Two-mode Dicke model of 4 + 1 qubits with a direct dipole coupling

Qubits with Pauli matrices X, Y, Z form groups of N = 4 and 1, and Σₛ sums over group s. They couple to two untruncated modes through q = a + a†, q′ = b + b† and yₛ = ΣₛXᵢ/√Nₛ. In units of a's quantum,
H = a†a + b†b + 0.125Σ₁Zᵢ + 0.5Σ₂Zᵢ + 0.25qy₁ + 0.6qy₂ − 0.3q′y₁ + 0.2q′y₂ + 0.25y₁y₂.
Enclose the ground energy E over all spin sectors, and ⟨q²⟩.

Bounds are rounded outwards (lower ones down, upper ones up), and product states' energies are rounded up. Gaps come from the printed numbers.

With |A|² = A†A, a†a = |a − a†|²/4 + q²/4 − 1/2, so the commuting coordinates x = (q, q′, y₁, y₂) have the potential xᵀKx/4, with K = [1, 0, 0.5, 1.2; 0, 1, −0.6, 0.4; 0.5, −0.6, 0, 0.5; 1.2, 0.4, 0.5, 0]. The qubits' splittings are Δ = 0.25, 1. If each group were an oscillator (Holstein–Primakoff), the squared frequencies would be the eigenvalues of diag(1, 1, 0.25, 1)(K + diag(0, 0, 0.25, 1)), so z⁴ − 3.0625z³ + 1.3725z² + 0.8525z + 0.0491 = 0 and z ≈ −0.291, −0.0655, 1.12, 2.30. A negative root means that ⟨X⟩ = 0 is unstable at large N, so there is no estimate. A product state with ⟨X⟩ = 0.929, −0.851, and each mode in its best Gaussian state, gives E ≤ −1.374. Ritz's method on 4960 permutation-symmetric states about ⟨X⟩ = 0 gives E ≤ −1.501, a gain of C ≈ 0.127.

From below, subtract |A|²/4 for one operator A on each mode and each qubit, as if the ground state were a Gaussian in x.
For a: A = (a − a†) + 0.894q − 0.03q′ + 0.373y₁ + 0.753y₂. Its commutator leaves (0.894 − 1)/2 = −0.053.
For b: A = (b − b†) − 0.03q + 0.978q′ − 0.62y₁ + 0.261y₂. Its commutator leaves (0.978 − 1)/2 = −0.011.
For a qubit of group 1: A = −icY + 0.811(X − y₁/√4) + (0.081q − 0.135q′ + 0.208y₁ + 0.112y₂)/√4. Its own X has the weight 0.811 + (0.208 − 0.811)/4 = 0.66025, so c = 0.25/0.66025 ≈ 0.37864 makes the commutator supply 0.125Z. In the sum over the group, Σ(X − y/√N)² = N − y² and its cross terms cancel, so the group costs 4(c² + 0.811²)/4 ≤ 0.802.
For the single qubit: A = −icY + 0.439q + 0.152q′ + 0.299y₁ + 1.197y₂, with c = 1/1.197. Adding 1.444²(y₂² − 1)/4 = 0 makes its cost (c² + 1.444²)/4 ≤ 0.696.
Let W's rows be the linear forms in x that end each A. What is left of K is
K + diag(0, 0, 0.811², 1.444²) − WᵀW = [0.000582, 0.000367, −0.000171, 0.000093; 0.000367, 0.001287, 0.000182, 0.000508; −0.000171, 0.000182, 0.001527, −0.000248; 0.000093, 0.000508, −0.000248, 0.004653].
That is positive semidefinite, with the nonzero pivots 5.8e-4, 0.0011, 0.0014, 0.0044, so E ≥ −0.053 − 0.011 − 0.802 − 0.696 = −1.562.

With more digits, and with parts of W left out:
restriction | lower bound | gap/C | time
no x in the modes' A (adiabatic) | −2.379 | 6.9 | 20 ms
W diagonal | −2.476 | 7.7 | 20 ms
no q or q′ in the qubits' A | −1.700 | 1.6 | 20 ms
no y in the modes' A | −2.033 | 4.2 | 20 ms
no restriction | −1.558 | 0.45 | 20 ms

Re-optimized squares give H + 0.05q² ≥ −1.483 and H − 0.05q² ≥ −1.681. Subtracting E ≤ −1.501 and dividing shows 0.36 ≤ ⟨q²⟩ ≤ 3.6 in the ground state, where a's vacuum has 1.

With one thing changed, and C taken afresh in each row:
change | product state's ⟨X⟩ | its energy | oscillator estimate | E | gap/C
mode–qubit couplings × 0.25 | 0.386, −0.376 | −1.0030 | unstable | [−1.0818, −1.0768] | 0.068
× 0.5 | 0.682, −0.63 | −1.040 | unstable | [−1.157, −1.144] | 0.13
× 0.75 | 0.852, −0.768 | −1.158 | unstable | [−1.305, −1.274] | 0.27
× 1.5 | 0.986, 0.972 | −2.682 | unstable | [−2.805, −2.707] | 3.9
× 2 | 0.996, 0.993 | −5.0316 | unstable | [−5.0972, −5.0363] | 13
each N × 4 | 0.929, −0.851 | −5.497 | unstable | [−5.662, −5.562] | 1.5
each N × 20 | 0.929, −0.851 | −27.488 | unstable | [−27.646, −27.544] | 1.8